Relaxation rate of a birth–death process with stimulated and spontaneous emission

A count n = 0, 1, 2, … rises by one at rate b(n) = 3(n + 1) (stimulated and spontaneous emission) and falls by one at rate d(n) = 0.5n + 0.1n(n − 1) + 0.1n(n − 1)(n − 2) (decay + pairwise competition + three-body loss). Bound the generator's gap Δ, with no cut-off on n.

Bounds are rounded outwards (lower ones down, upper ones up), and the constant B in Hardy's inequality is rounded up. Percentages come from the printed bounds.

For any observable f, the differences f(n+1) − f(n) decay under a tridiagonal matrix whose row n is −d(n), a(n) = b(n) + d(n+1), −b(n+1). Constants drop out, so its lowest level is Δ. A positive trial vector with successive ratios v(n) gives Chen's Barta-type bound Δ ≥ inf κ(n), κ = a(n) − d(n)/v(n−1) − b(n+1)v(n).
With v = 1, κ = 0.3n² − 0.1n − 2.5, and runs −2.5, −2.3, −1.5, −0.1, 1.9, 4.5, …. Its least value is at n = 0, and gives no bound.

From π(n+1)/π(n) = b(n)/d(n+1), the equilibrium π runs 0.00072, 0.0043, 0.0216, 0.0718, 0.1539, 0.2199, 0.2199, 0.1609, 0.0894, 0.0389, 0.0136, 0.0039, …, with median 6. Hardy's inequality gives Δ ≥ 1/(4B), where B is the largest product of a tail's probability and the resistance Σ1/(πb) between it and the median. From the unrounded π, the largest on each side are 0.000718 × 510 for n ≤ 0 and 0.147 × 0.475 for n ≥ 8. So Δ ≥ 1/(4 × 0.367) ≥ 0.681.

To force κ ≥ x, take p(n) = b(n+1)v(n) from the pivots p(n) = a(n) − x − b(n)d(n)/p(n−1):
n | b | d | a | p at x = 2.45, rounded down | at 2.46, up
0 | 3 | 0 | 3.5 | 1.05 | 1.04
1 | 6 | 0.5 | 7.2 | 1.89 | 1.86
2 | 9 | 1.2 | 11.7 | 3.53 | 3.44
3 | 12 | 2.7 | 17.6 | 5.97 | 5.73
4 | 15 | 5.6 | 25.5 | 8.97 | 8.39
5 | 18 | 10.5 | 36 | 12.4 | 11.1
6 | 21 | 18 | 49.7 | 16.7 | 13.2
7 | 24 | 28.7 | 67.2 | 23.5 | 12.6
8 | 27 | 43.2 | 89.1 | 37 | −5.93
9 | 30 | 62.1 | 116 | – | –
As p(8) ≥ b(9), continue with v = 1. Then κ(9 + j) − 2.45 ≥ 0.3j² + 5.3j + 18.45 ≥ 0, so Δ ≥ 2.45. The pivot −5.93 shows that a finite block has a level at or below 2.46, so Δ ≤ 2.46.

The same two tests, with x optimized:
pivots kept | tail v | Δ ≥ | Δ ≤ | width over the best upper bound | seconds
2 | 1 | none | 2.82 | – | 0.04
4 | 1 | none | 2.539 | – | 0.03
6 | 1 | 2.15 | 2.480 | 13% | 0.03
7 | 1 | 2.417 | 2.468 | 2.1% | 0.03
9 | 1 | 2.4540 | 2.4575 | 0.14% | 0.04
11 | 1 | 2.45556 | 2.45576 | 0.0081% | 0.04
13 | 1 | 2.45562 | 2.45564 | <0.001% | 0.04

So 2.45562 ≤ Δ ≤ 2.45564, a width of under 0.001% of the upper bound. Hardy reaches 28% of that bound. The test function n has ⟨b⟩/Var n ≈ 20.0/3.09, about 2.64 times that bound (uncertified).